Proving Temple's hypothesis for ¹A₁, ³A₁ and ³B₂ in LiHeH₂⁵⁺ (triangle with a long tail, R = 1.25 bohr)

Two electrons move in the continuum around fixed nuclei: H(1), H(2) and He form an equilateral triangle of side R, and Li is a distance 2R beyond He, on the line from the triangle's centre, where R = 1.25. In atomic units Ĥ = h₁ + h₂ + 1/r₁₂, with h = −∇²/2 − 1/r_H(1) − 1/r_H(2) − 2/r_He − 3/r_Li. Energies omit the nuclear repulsion, 1/1.25 + 2·2/1.25 + 6/2.5 + 2·3/3.637 ≈ 8.050. The point group is C2v, with H(1) at (0, 0.63, −1.84), H(2) at (0, −0.63, −1.84), He at (0, 0, −0.76) and Li at (0, 0, 1.74). In each of the sectors ¹A₁ (totally symmetric), ³A₁ and ³B₂ (transforming like y), the levels are E₀ ≤ E₁ ≤ …, with each multiplet counted once. How much repulsion must a bound on E₁ keep for Temple's inequality to bound E₀?

Bounds are rounded outwards (lower ones and ρ down, upper ones up). Gaps and widths come from the printed numbers, and the gaps are rounded up.

For a normalized ψ of K symmetrized correlated Gaussians, λ = ⟨Ĥ⟩ is an upper bound and r = (Ĥ − λ)ψ is the residual. If λ < ρ ≤ E₁, then (Ĥ − E₀)(Ĥ − ρ) ≥ 0, which gives Temple's E₀ ≥ λ − ‖r‖²/(ρ − λ). Even with half its kinetic energy, h is certified to stay above −12.9. So with T the electrons' kinetic energy and any s > 0, Ĥ + c ≥ (T + s)/2 for c = 25.8 + s/2. Dividing the product by Ĥ + c discounts the residual's short wavelengths, and gives the weighted bound E₀ ≥ λ − μ(ρ + c)/(ρ − λ) for a certified μ ≥ 2⟨r|(T + s)⁻¹|r⟩. Both norms are rounded up far enough to cover the rounding of λ.

The states of h below −1.29 are counted by the eigenvalues above 1 of its Birman–Schwinger kernel. Expanding that in 1540 Sturmians, with a bound on the rest, shows that eigenvalue number 23 is at most 0.992, so there are only 22: 10×a₁ + 5×b₂ + 5×b₁ + 2×a₂. Gaussian orbitals |i⟩ approximate those, and 4×a₁ + 3×b₂ + 2×b₁ more, marked °, allow for correlation. Bounds on their residuals prove h ≥ Σ eᵢ|i⟩⟨i| − 1.29(1 − P), where P projects on all 31. These are the main ones used below, with their radius about the centre of charge, their mean inverse distance from each kind of centre (which shows where they sit) and their e:

orbital | √⟨r²⟩ | ⟨1/r_H(1)⟩ | ⟨1/r_He⟩ | ⟨1/r_Li⟩ | e
1a₁ | 1.80 | 0.28 | 0.41 | 3.00 | −5.880
2a₁ | 1.23 | 0.88 | 2.00 | 0.39 | −4.836
3a₁ | 1.83 | 0.95 | 0.88 | 0.45 | −3.210
1b₂ | 1.89 | 0.79 | 0.77 | 0.37 | −2.812
4a₁ | 1.9 | 0.55 | 0.88 | 0.65 | −2.622
2b₂ | 2.2 | 0.44 | 0.46 | 0.71 | −2.407
5a₁ | 2.9 | 0.25 | 0.33 | 0.78 | −2.164
6a₁ | 2.5 | 0.50 | 0.52 | 0.49 | −1.924
3b₂ | 2.5 | 0.54 | 0.51 | 0.49 | −1.797
8a₁ | 3.2 | 0.47 | 0.48 | 0.35 | −1.655
5b₂ | 3.9 | 0.29 | 0.31 | 0.37 | −1.344
12a₁° | 2.3 | 0.43 | 0.81 | 1.72 | −1.040
7b₂° | 2.6 | 0.51 | 0.62 | 0.86 | −0.694
8b₂° | 2.6 | 0.59 | 0.67 | 0.78 | −0.624

Without repulsion a configuration has its bare energy, the sum of its e. A state with an electron outside P is only known to lie above −5.880 − 1.29 = −7.170, a ceiling on every bound from these orbitals. Bazley's projection restores part of the repulsion: by Cauchy–Schwarz, 1/r₁₂ is at least the operator that is (Q r₁₂ Q)⁻¹ on a set Q of configurations and 0 elsewhere, so that replacement lowers every level. A bound is set either by an eigenvalue of the matrix inside Q or by something left outside. Q starts from the lowest two configurations. Each later step adds the lowest one outside if that holds the bound down, and otherwise the one that gains most at that step. The first few give a certificate: with their bare energies D on a diagonal and a rounded matrix M ≥ Q r₁₂ Q, completing squares in D + M⁻¹ − x leaves as many negative ones as there are eigenvalues below x. That is done with the exact M⁻¹ and shown rounded, without terms under 0.0005, and rounding M and x can leave it a little below the table's row for the same configurations. The conclusions use each table's last row, and not these short certificates. Each table also shows how far below λ the two bounds on E₀ fall with that ρ, rounded up.

¹A₁ has 14·15/2 (a₁⊗a₁) + 8·9/2 (b₂⊗b₂) + 7·8/2 (b₁⊗b₁) + 2·3/2 (a₂⊗a₂) = 172 configurations. With K = 256 (95 s), λ = −10.312020, ‖r‖² = 0.269, s = 5, c = 28.3 and μ = 4.12×10⁻⁶.

added to Q | its bare energy | ρ set by | ρ | ρ − λ | Temple gap | weighted gap
nothing |  | 1a₁ 2a₁ | −10.716 | −0.403980 | no bound | no bound
(1a₁)² | −5.880 − 5.880 = −11.760 | Q's matrix | −10.395 | −0.082980 | no bound | no bound
1a₁ 2a₁ | −5.880 − 4.836 = −10.716 | Q's matrix | −10.322 | −0.009980 | no bound | no bound
1a₁ 3a₁ | −5.880 − 3.210 = −9.090 | Q's matrix | −10.308 | 0.004020 | 67.0 | 0.018440
1a₁ 4a₁ | −5.880 − 2.622 = −8.502 | Q's matrix | −10.301 | 0.011020 | 24.5 | 0.006730
1a₁ 12a₁° | −5.880 − 1.040 = −6.920 | Q's matrix | −10.292 | 0.020020 | 13.5 | 0.003706
1a₁ 6a₁ | −5.880 − 1.924 = −7.804 | Q's matrix | −10.279 | 0.033020 | 8.15 | 0.002249
all 172 |  | Q's matrix | −10.176 | 0.136020 | 1.98 | 0.000549

In this order it takes three configurations to lift ρ above λ. For the first three, with x = −10.309:

rows of M | rows of M⁻¹, to four decimals | diagonal of D + M⁻¹ − x
0.734  −0.085  −0.085 | 1.3739  0.0515  0.0480 | −0.0771
−0.085  2.729  −0.494 | 0.0515  0.3798  0.0648 | −0.0272
−0.085  −0.494  2.964 | 0.0480  0.0648  0.3496 | 1.5686

The quadratic form is about 1.569(v₃ + 0.031v₁ + 0.041v₂)² − 0.0786(v₁ − 0.630v₂)² + 0.0013v₂². Outside Q nothing is below (2a₁)² at −9.672, so E₁ ≥ −10.309, against the table's −10.308.

³A₁ has 14·13/2 (a₁⊗a₁) + 8·7/2 (b₂⊗b₂) + 7·6/2 (b₁⊗b₁) + 2·1/2 (a₂⊗a₂) = 141 configurations. With K = 256 (96 s), λ = −10.3009494, ‖r‖² = 0.257, s = 5, c = 28.3 and μ = 2.13×10⁻⁶.

added to Q | its bare energy | ρ set by | ρ | ρ − λ | Temple gap | weighted gap
nothing |  | 1a₁ 3a₁ | −9.090 | 1.2109494 | 0.213 | 0.0000338
1a₁ 2a₁ | −5.880 − 4.836 = −10.716 | 1a₁ 3a₁ | −9.090 | 1.2109494 | 0.213 | 0.0000338
1a₁ 3a₁ | −5.880 − 3.210 = −9.090 | Q's matrix | −8.744 | 1.5569494 | 0.166 | 0.0000268
1a₁ 4a₁ | −5.880 − 2.622 = −8.502 | Q's matrix | −8.733 | 1.5679494 | 0.164 | 0.0000266
1a₁ 6a₁ | −5.880 − 1.924 = −7.804 | Q's matrix | −8.730 | 1.5709494 | 0.164 | 0.0000266
1a₁ 8a₁ | −5.880 − 1.655 = −7.535 | Q's matrix | −8.727 | 1.5739494 | 0.164 | 0.0000265
1a₁ 5a₁ | −5.880 − 2.164 = −8.044 | Q's matrix | −8.726 | 1.5749494 | 0.164 | 0.0000265
all 141 |  | Q's matrix | −8.718 | 1.5829494 | 0.163 | 0.0000264

Dropping the repulsion already gives ρ > λ. For the first three, with x = −8.735:

rows of M | rows of M⁻¹, to four decimals | diagonal of D + M⁻¹ − x
2.75  −0.48  0.07 | 0.3743  0.0625  0.0097 | −1.6067
−0.48  3.00  −0.80 | 0.0625  0.3756  0.1208 | 0.0206
0.07  −0.80  2.45 | 0.0097  0.1208  0.4473 | 0.6803

The quadratic form is about −1.607(v₁ − 0.039v₂ − 0.006v₃)² + 0.680(v₃ + 0.178v₂)² + 0.0014v₂². Outside Q nothing is below 2a₁ 3a₁ at −8.046, so E₁ ≥ −8.735, against the table's −8.733.

³B₂ has 14·8 (a₁⊗b₂) + 7·2 (b₁⊗a₂) = 126 configurations. With K = 256 (94 s), λ = −8.319403, ‖r‖² = 0.262, s = 10, c = 30.8 and μ = 7.41×10⁻⁶.

added to Q | its bare energy | ρ set by | ρ | ρ − λ | Temple gap | weighted gap
nothing |  | 1a₁ 2b₂ | −8.287 | 0.032403 | 8.09 | 0.005149
1a₁ 1b₂ | −5.880 − 2.812 = −8.692 | 1a₁ 2b₂ | −8.287 | 0.032403 | 8.09 | 0.005149
1a₁ 2b₂ | −5.880 − 2.407 = −8.287 | Q's matrix | −7.747 | 0.572403 | 0.458 | 0.000299
1a₁ 5b₂ | −5.880 − 1.344 = −7.224 | Q's matrix | −7.739 | 0.580403 | 0.452 | 0.000295
1a₁ 3b₂ | −5.880 − 1.797 = −7.677 | Q's matrix | −7.735 | 0.584403 | 0.449 | 0.000293
1a₁ 8b₂° | −5.880 − 0.624 = −6.504 | Q's matrix | −7.732 | 0.587403 | 0.447 | 0.000291
1a₁ 7b₂° | −5.880 − 0.694 = −6.574 | Q's matrix | −7.728 | 0.591403 | 0.444 | 0.000290
all 126 |  | Q's matrix | −7.711 | 0.608403 | 0.431 | 0.000282

Dropping the repulsion already gives ρ > λ. For the first three, with x = −7.743:

rows of M | rows of M⁻¹, to four decimals | diagonal of D + M⁻¹ − x
3.05  −0.61  0.02 | 0.3490  0.1058  0.0099 | −0.6000
−0.61  2.05  −0.41 | 0.1058  0.5311  0.0589 | −0.0129
0.02  −0.41  3.66 | 0.0099  0.0589  0.2798 | 0.7988

The quadratic form is about 0.799(v₃ + 0.012v₁ + 0.074v₂)² − 0.600(v₁ − 0.175v₂)² + 0.0011v₂². Outside Q nothing is below 1a₁ 3b₂ at −7.677, so E₁ ≥ −7.743, against the table's −7.739.

Below, E₀ is enclosed by λ and the smallest gap. Separate Ritz calculations bound E₁ from above. The width of E₀'s enclosure is given relative to the ionization energy (the ion's ground energy, from a separate trial function, less this level's upper bound: −5.857 + 10.312 = 4.455 for ¹A₁, −5.857 + 10.300 = 4.443 for ³A₁, −5.857 + 8.319 = 2.462 for ³B₂).

sector | leading configurations of E₀ → E₁ (uncertified) | E₀ | width | E₁ | E₁ − E₀
¹A₁ | 1a₁ 2a₁ (95%) → (1a₁)² (91%) | [−10.312569, −10.312020] | 0.012% | [−10.176, −9.976] | [0.136, 0.337]
³A₁ | 1a₁ 2a₁ (over 99%) → 1a₁ 3a₁ (95%) | [−10.3009758, −10.3009494] | 0.00059% | [−8.718, −8.679] | [1.582, 1.622]
³B₂ | 1a₁ 1b₂ (96%) → 1a₁ 2b₂ (87%) | [−8.319685, −8.319403] | 0.011% | [−7.711, −7.669] | [0.608, 0.651]

The lowest triplet is ³A₁, as the same methods give ³B₂ ≥ −8.319685, ³B₁ ≥ −8.134 and ³A₂ ≥ −7.313.